A characteristic polynomial for a lattice exciton on a square

The bonds ⟨ij⟩ are 1–2, 1–4, 2–3, 3–4. An electron hops with amplitude −t and a hole with −t′. They have energy U on the same site and V on bonded sites. Enclose the lowest eigenvalue E₀ for
  (a) t = 2; t′ = 4; U = −8; V = −1
  (b) t = 1; t′ = 3; U = −4; V = −1
  (c) t = 2; t′ = 1; U = −3; V = 0
  (d) t = 1; t′ = 1; U = −3; V = 0

Bounds are rounded outwards (lower ones down, upper ones up). Percentages come from the rounded numbers as printed.

(a) Let ψ depend on the particles' sites, in the order named. No off-diagonal element is positive, so by Perron–Frobenius some ground state is nonnegative and has every symmetry. Up to the site permutations (1 2 3 4) and (1 3), the amplitudes (with their weights) are ψ₁ on [1,1] (4), ψ₂ on [1,2] (8), ψ₃ on [1,3] (4). The weight w counts the configurations that share an amplitude. H is symmetric for the squared norm Σ wψ², and ⟨H⟩ = Σ wψ(Hψ)/Σ wψ². On the amplitudes, H acts as
  (Hψ)₁ = −8ψ₁ − 12ψ₂
  (Hψ)₂ = −6ψ₁ − ψ₂ − 6ψ₃
  (Hψ)₃ = −12ψ₂
The sums of the principal minors, size by size, are −8 − 1 = −9; −64 − 72 = −136; 576. So q(x) = det(x − H) = x³ + 9x² − 136x − 576.

Expand about a whole number just below the spectrum: q(−16 + u) = u³ − 39u² + 344u − 192. The roots u are real because H is Hermitian, and positive because the signs alternate. With cₖ the coefficient of uᵏ, Σ 1/u = −c₁/c₀ and Σ 1/u² = (c₁² − 2c₀c₂)/c₀², and each sum exceeds the term of the lowest root. Σ 1/u = 43/24 gives E₀ ≥ −15.4419 (Newton's step), and Σ 1/u² = (344² − 2·192·39)/192² gives E₀ ≥ −16 + 192/√103360 ≥ −15.4028. The quotient of the sums is a weighted mean of the roots, so E₀ ≤ −16 + 344·192/103360 ≤ −15.3609. The trial state ψ = (8, 5, 4) has Hψ = (−124, −77, −60) and ⟨H⟩ = (−3968 − 3080 − 960)/(256 + 200 + 64) = −77/5 = −15.4.

Hence −15.4028 ≤ E₀ ≤ −15.4, a gap of 0.038% of the trial energy's depth below the best unsymmetrized configuration (at −8). Numerically (uncertified) E₀ ≈ −15.40193, so the upper bound has 69% of the slack.

(b) Now
  (Hψ)₁ = −4ψ₁ − 8ψ₂
  (Hψ)₂ = −4ψ₁ − ψ₂ − 4ψ₃
  (Hψ)₃ = −8ψ₂
The minors add to −4 − 1 = −5; −28 − 32 = −60; 128. So q(x) = x³ + 5x² − 60x − 128.

Now q(−10 + u) = u³ − 25u² + 140u − 28. Σ 1/u = 5 gives E₀ ≥ −9.8000, and Σ 1/u² = (140² − 2·28·25)/28² gives E₀ ≥ −10 + 28/√18200 ≥ −9.7925. Their quotient gives E₀ ≤ −10 + 140·28/18200 ≤ −9.7846. The trial state ψ = (7, 5, 4) has Hψ = (−68, −49, −40) and ⟨H⟩ = (−1904 − 1960 − 640)/(196 + 200 + 64) = −1126/115 ≤ −9.7913.

Hence −9.7925 ≤ E₀ ≤ −9.7913, a gap of 0.021% of the trial energy's depth below the best unsymmetrized configuration (at −4). Numerically E₀ ≈ −9.79237, so the upper bound has 89% of the slack.

(c) Now
  (Hψ)₁ = −3ψ₁ − 6ψ₂
  (Hψ)₂ = −3ψ₁ − 3ψ₃
  (Hψ)₃ = −6ψ₂
The minors add to −3; −18 − 18 = −36; 54. So q(x) = x³ + 3x² − 36x − 54.

Now q(−8 + u) = u³ − 21u² + 108u − 86. Σ 1/u = 54/43 gives E₀ ≥ −7.2038, and Σ 1/u² = (108² − 2·86·21)/86² gives E₀ ≥ −8 + 86/√8052 ≥ −7.0417. Their quotient gives E₀ ≤ −8 + 108·86/8052 ≤ −6.8464. The trial state ψ = (9, 6, 5) has Hψ = (−63, −42, −36) and ⟨H⟩ = (−2268 − 2016 − 720)/(324 + 288 + 100) = −1251/178 ≤ −7.0280.

Hence −7.0417 ≤ E₀ ≤ −7.0280, a gap of 0.34% of the trial energy's depth below the best unsymmetrized configuration (at −3). Numerically E₀ ≈ −7.0288, so the lower bound has 94% of the slack.

(d) Now
  (Hψ)₁ = −3ψ₁ − 4ψ₂
  (Hψ)₂ = −2ψ₁ − 2ψ₃
  (Hψ)₃ = −4ψ₂
The minors add to −3; −8 − 8 = −16; 24. So q(x) = x³ + 3x² − 16x − 24.

Now q(−6 + u) = u³ − 15u² + 56u − 36. Σ 1/u = 14/9 gives E₀ ≥ −5.3572, and Σ 1/u² = (56² − 2·36·15)/36² gives E₀ ≥ −6 + 36/√2056 ≥ −5.2061. Their quotient gives E₀ ≤ −6 + 56·36/2056 ≤ −5.0194. The trial state ψ = (7, 4, 3) has Hψ = (−37, −20, −16) and ⟨H⟩ = (−1036 − 640 − 192)/(196 + 128 + 36) = −467/90 ≤ −5.1888.

Hence −5.2061 ≤ E₀ ≤ −5.1888, a gap of 0.79% of the trial energy's depth below the best unsymmetrized configuration (at −3). Numerically E₀ ≈ −5.1915, so the lower bound has 84% of the slack.